Ising model on the sawtooth chain: how to share the energy among clusters

The infinite sawtooth chain has sites (0,0) of type A and (1,1) of type B, repeated with period (2,0), with metric R² = x² + y². Each site has a spin σ = ±1, and H = Σ J σᵢσⱼ − Σ h σᵢ, counting each pair once, with couplings labelled by symmetry class.

class | R² | example | pairs per site
1 | 2 | (0,0) to (1,1), A–B | 1
2 | 4 | (0,0) to (2,0), A–A | 1/2
2′ | 4 | (−1,1) to (1,1), B–B | 1/2
3 | 10 | (0,0) to (3,1), A–B | 1

Bound the ground-state energy per site, E₀, for (J₁, J₂, J₂′, J₃, h) = (12, 7, 1, −4, 4), (3, 1, −1, 1, 7) and (3, −1, 1, 1, 7).

With spatial averages M = ⟨σ⟩ and C = ⟨σᵢσⱼ⟩, the energy per site is E = J₁C₁ + (1/2)J₂C₂ + (1/2)J₂′C₂′ + J₃C₃ − (1/2)hM_A − (1/2)hM_B. If a cluster's energy ε averages to E over its symmetry images, then E₀ ≥ min ε. Equal shares divide each coefficient by the number of such terms in the cluster. Optimized shares, from a linear program, move weight between terms that are congruent under the lattice's symmetries. Consistent marginals also allow differences of congruent products that are not in H, which average to zero too. Every bound is checked exactly on all states. The clusters need not be nested, and a site's letter also stands for its value.

sites | cluster | terms in M_A, M_B, C₁, C₂, C₂′, C₃ | states up to symmetry
5 | a (0,0), b (2,0), c (−1,1), d (1,1), e (3,1) | 2, 3, 4, 1, 2, 2 | 20
7 | a (−2,0), b (0,0), c (2,0), d (−3,1), e (−1,1), f (1,1), g (3,1) | 3, 4, 6, 2, 3, 4 | 72
9 | a (−4,0), b (−2,0), c (0,0), d (2,0), e (4,0), f (−3,1), g (−1,1), k (1,1), l (3,1) | 5, 4, 8, 4, 3, 6 | 272
11 | a (−4,0), b (−2,0), c (0,0), d (2,0), e (4,0), f (6,0), g (−3,1), k (−1,1), l (1,1), m (3,1), o (5,1) | 6, 5, 10, 5, 4, 8 | 1056

The 5-site cluster can be checked by hand. The table below lists its states up to symmetry, with their sums of the terms in M_A, M_B, C₁, C₂, C₂′, C₃, and their energies.
For (12, 7, 1, −4, 4), equal shares for (M_A, M_B, C₁, C₂, C₂′, C₃) are (−1, −2/3, 3, 7/2, 1/4, −2), which gives ε₁ ≥ −85/6. Adding −(7/4)(ac + be) + (7/4)(ad + bd), which averages to 0, gives ε₁′ ≥ −32/3.
For (3, 1, −1, 1, 7), equal shares are (−7/4, −7/6, 3/4, 1/2, −1/4, 1/2), which gives ε₂ ≥ −9/2.
For (3, −1, 1, 1, 7), equal shares are (−7/4, −7/6, 3/4, −1/2, 1/4, 1/2), which gives ε₃ ≥ −14/3. Adding (1/24)(ac + be) − (1/24)(ad + bd), which averages to 0, gives ε₃′ ≥ −9/2.

abcde | sums of its terms | 12ε₁ | 3ε₁′ | 12ε₂ | 12ε₃ | 12ε₃′
+++++ | 2, 3, 4, 1, 2, 2 | 96 | 24 | −36 | −36 | −36
++++− | 2, 1, 2, 1, 0, 0 | 82 | 31 | −32 | −44 | −45
+++−+ | 2, 1, 0, 1, −2, 2 | −44 | −32 | −32 | −56 | −54
+++−− | 2, −1, −2, 1, 0, 0 | −46 | −22 | −40 | −52 | −51
++−+− | 2, −1, 0, 1, −2, −2 | 68 | 38 | −28 | −52 | −54
++−−− | 2, −3, −4, 1, 2, −2 | −48 | −12 | −48 | −48 | −48
+−+++ | 0, 3, 0, −1, 2, 0 | −60 | −15 | −54 | −30 | −30
+−++− | 0, 1, 2, −1, 0, −2 | 70 | 7 | −14 | −2 | −1
+−+−+ | 0, 1, 0, −1, −2, 0 | −56 | −14 | −14 | −14 | −14
+−+−− | 0, −1, 2, −1, 0, −2 | 86 | 11 | 14 | 26 | 27
+−−++ | 0, 1, −2, −1, 0, 2 | −170 | −32 | −26 | −14 | −15
+−−+− | 0, −1, 0, −1, −2, 0 | −40 | −10 | 14 | 14 | 14
+−−−+ | 0, −1, −2, −1, 0, 2 | −154 | −28 | 2 | 14 | 13
+−−−− | 0, −3, 0, −1, 2, 0 | −12 | −3 | 30 | 54 | 54
−−+++ | −2, 3, −4, 1, 2, −2 | −48 | −12 | −48 | −48 | −48
−−++− | −2, 1, −2, 1, 0, 0 | −14 | −14 | 16 | 4 | 5
−−+−+ | −2, 1, 0, 1, −2, −2 | 100 | 46 | 28 | 4 | 2
−−+−− | −2, −1, 2, 1, 0, 0 | 146 | 47 | 80 | 68 | 67
−−−+− | −2, −1, 0, 1, −2, 2 | 20 | −16 | 80 | 56 | 58
−−−−− | −2, −3, 4, 1, 2, 2 | 192 | 48 | 132 | 132 | 132

For (12, 7, 1, −4, 4), take σ = −1 only where x ≡ 0 mod 3 (6-site cell). Its moments (M_A, M_B, C₁, C₂, C₂′, C₃) are (1/3, 1/3, −1/3, −1/3, −1/3, 1), so E₀ ≤ −32/3. The table gives a lowest state of each cluster under equal shares, and its lower bounds. Gaps, in brackets, are relative to the ordering energy (a uniformly random configuration’s energy minus this one’s), 32/3. Consistent marginals gain nothing over optimized shares on these clusters.

sites | lowest state | equal | optimized
5 | +−−++ | −85/6 (33%) | −32/3
7 | +−+−++− | −37/3 (16%) | −32/3
9 | ++−++−++− | −341/30 (6.6%) | −32/3
11 | ++−++−−++−+ | −649/60 (1.4%) | −32/3

So E₀ = −32/3. On 5 sites equal shares pick +−−++, which, averaged over the cluster's symmetries, gives ⟨ad⟩ = 0 but ⟨ac⟩ = −1, although these are congruent.

For (3, 1, −1, 1, 7), take σ = −1 only where x ≡ 0 mod 4 (4-site cell). Its moments are (0, 1, 0, −1, 1, 0), so E₀ ≤ −9/2. Gaps, in brackets, are relative to the ordering energy, 9/2. Consistent marginals gain nothing over optimized shares on these clusters. An entry “same” repeats the bound to its left.

sites | lowest state | equal | optimized
5 | +−+++ | −9/2 | same
7 | +−+++++ | −14/3 (3.7%) | −9/2
9 | +−−−+++++ | −77/15 (14%) | −9/2
11 | +−−−−++++++ | −151/30 (12%) | −9/2

So E₀ = −9/2. On 7 sites equal shares pick +−+++++, which gives ⟨bd⟩ = −1 but ⟨af⟩ = 1.

For (3, −1, 1, 1, 7), take σ = −1 only where x ≡ 1 mod 4 (4-site cell). Its moments are (1, 0, 0, 1, −1, 0), so E₀ ≤ −9/2. Gaps, in brackets, are relative to the ordering energy, 9/2. Consistent marginals gain nothing over optimized shares on these clusters.

sites | lowest state | equal | optimized
5 | +++−+ | −14/3 (3.7%) | −9/2
7 | ++++−−+ | −31/6 (15%) | −9/2
9 | ++++++−+− | −9/2 | same
11 | +++++++−+−+ | −23/5 (2.2%) | −9/2

So E₀ = −9/2.

The linear programs for the two largest clusters took 0.1 s on 9 sites and 1 s on 11 sites.